Effective mass along ∇x from the ground state's density, in a tetragonal lattice with space group P42₁2

In the infinite continuum, H = −∇² + (∇²√ρ)/√ρ has ground state √ρ, where

ρ = 1 − 0.2 C₁ + 0.2 C₂ − 0.4 C₃
C₁ = cos z
C₂ = cos x sin z − cos y sin z
C₃ = sin 2x sin y + sin x sin 2y

The coordinates are the phases of the reciprocal basis vectors, in which ∇² = ∂x² + ∂y² + 0.75∂z². For small k along ∇x the lowest band is φ|k|². Bound φ = m/m*, which is also a mean-field condensate's superfluid fraction at this density.

Bounds and percentage ranges are rounded outwards (lower limits down, upper ones up). Percentages come from the printed numbers.

For periodic u, the state √ρ exp(iκ(x + u)) has energy κ²J, where J = ⟨ρ|∇(x + u)|²⟩ is a mean over the cell. The best u is exact to order κ², so φ = min J. Subdividing the cell proves 0.18 ≤ ρ ≤ 1.82, so φ ≥ 0.18. By Cauchy–Schwarz, any conserved current also gives a lower bound. A uniform one gives φ ≥ 1/⟨1/ρ⟩ ≥ 0.85, and straight streamlines (Leggett) the mean of each line's harmonic mean, φ ≥ 0.89. At fixed x, ρ averages to 1, so no u(x) improves on φ ≤ 1.

Any u has a residual r = ∇·ρ∇(x + u), and correcting it would lower J by exactly ⟨r (−∇·ρ∇)⁻¹ r⟩. Replacing ρ there by its extremes puts the minimum between J − R/0.18 and J − R/1.82, where R = ⟨r (−∇²)⁻¹ r⟩. These 21 waves are needed, with −∇²f = tf:

wave | t | mean square
f₁ = sin x sin z | 1.75 | 1/4
f₂ = cos 2x sin y | 5 | 1/4
f₃ = cos x sin 2y | 5 | 1/4
f₄ = sin x cos y | 2 | 1/4
f₅ = cos x sin y sin z | 2.75 | 1/8
f₆ = sin 2x | 4 | 1/2
f₇ = sin x sin 2z | 4 | 1/4
f₈ = sin 2y sin z | 4.75 | 1/4
f₉ = sin x cos y cos 2z | 5 | 1/8
f₁₀ = cos 2x sin y cos z | 5.75 | 1/8
f₁₁ = cos x sin 2y cos z | 5.75 | 1/8
f₁₂ = sin 2x cos 2z | 7 | 1/4
f₁₃ = cos 2x sin 2y sin z | 8.75 | 1/8
f₁₄ = sin 3x cos y | 10 | 1/4
f₁₅ = sin x cos 3y | 10 | 1/4
f₁₆ = cos 3x sin y sin z | 10.75 | 1/8
f₁₇ = cos x sin 3y sin z | 10.75 | 1/8
f₁₈ = sin 4x | 16 | 1/2
f₁₉ = sin 3x cos 3y | 18 | 1/4
f₂₀ = sin 4x cos 2y | 20 | 1/4
f₂₁ = sin 2x cos 4y | 20 | 1/4

∇x·∇C₁ = 0, ∇x·∇C₂ = −f₁ and ∇x·∇C₃ = 2 f₂ + f₃. So u = 0 has r = −0.2 f₁ − 0.8 f₂ − 0.4 f₃ and R = 0.2²×(1/4)/1.75 + 0.8²×(1/4)/5 + 0.4²×(1/4)/5 ≈ 0.04571, giving 0.746 ≤ φ ≤ 0.975, which gains nothing from below. Next vary u in f₁, f₂ and f₃.

−∇·(C₁∇f₁) = (5/4) f₇
−∇·(C₂∇f₁) = −(1/2) f₄ + (1/2) f₆ + (5/4) f₉ − (7/8) f₁₂
−∇·(C₃∇f₁) = −(1/8) f₅ + (3/8) f₈ − (11/8) f₁₃ − (15/8) f₁₆
−∇·(C₁∇f₂) = 5 f₁₀
−∇·(C₂∇f₂) = (3/2) f₅ − 3 f₁₃ + (7/2) f₁₆
−∇·(C₃∇f₂) = −(1/4) f₄ + (5/4) f₁₄ + (5/4) f₁₅ + 2 f₁₈ − (9/4) f₁₉ − (5/2) f₂₀
−∇·(C₁∇f₃) = 5 f₁₁
−∇·(C₂∇f₃) = −(3/2) f₅ + 2 f₈ + 3 f₁₃ − (7/2) f₁₇
−∇·(C₃∇f₃) = (1/4) f₄ + (1/2) f₆ + (5/4) f₁₄ − (5/4) f₁₅ − (9/4) f₁₉ − (5/2) f₂₁

With coefficients c₁, c₂ and c₃, J = 1 + 0.1 c₁ + 0.4 c₂ + 0.2 c₃ + 0.4375 c₁² + 1.25 c₂² + 1.25 c₃². Near its minimum, u = −0.11 f₁ − 0.16 f₂ − 0.08 f₃ has J ≈ 0.9543 and
r = −0.0075 f₁ − 0.003 f₄ + 0.0295 f₅ − 0.005 f₆ − 0.0275 f₇ + 0.0155 f₈ + 0.0275 f₉ − 0.16 f₁₀ − 0.08 f₁₁ − 0.01925 f₁₂ + 0.0125 f₁₃ − 0.12 f₁₄ − 0.04 f₁₅ + 0.1945 f₁₆ − 0.056 f₁₇ − 0.128 f₁₈ + 0.216 f₁₉ + 0.16 f₂₀ + 0.08 f₂₁.
Then R ≈ 0.00328 (its largest parts being 20% from f₁₉, 17% from f₁₀ and 16% from f₁₈), so 0.936 ≤ φ ≤ 0.953. The best u has the symmetry of ∇x·∇ρ, and all such waves up to a cutoff give:

symmetrized waves in u | J ≤ | φ ≥ | φ ≤ | width/(1 − φ) | time
15 with t ≤ 5 | 0.955 | 0.936 | 0.953 | 34% | 1 ms
33 with t ≤ 9 | 0.954 | 0.939 | 0.952 | 26% | 4 ms
76 with t ≤ 16 | 0.9519 | 0.9446 | 0.9512 | 13% | 11 ms
168 with t ≤ 26.75 | 0.95043 | 0.94933 | 0.95032 | 2.0% | 20 ms
374 with t ≤ 45.75 | 0.95019 | 0.95003 | 0.95017 | 0.28% | 53 ms

So 1.05244 ≤ m*/m ≤ 1.05260. Second order in ρ − 1 gives 1 − 0.04571, which is provably too high, by 8.2% to 8.6% of 1 − φ. Along ∇z, φ lies in [0.9702, 0.9703], so that direction is lighter.

Changing the modulation gives:

ρ | second order | certified φ
1 − 0.1 C₁ + 0.1 C₂ − 0.2 C₃ | 0.9886 | [0.9883, 0.9884]
1 + 0.2 C₂ − 0.4 C₃ | 0.9543 | [0.9512, 0.9514]
1 − 0.2 C₁ − 0.4 C₃ | 0.9600 | [0.9565, 0.9567]
1 − 0.2 C₁ + 0.2 C₂ | 0.9943 | [0.9941, 0.9942]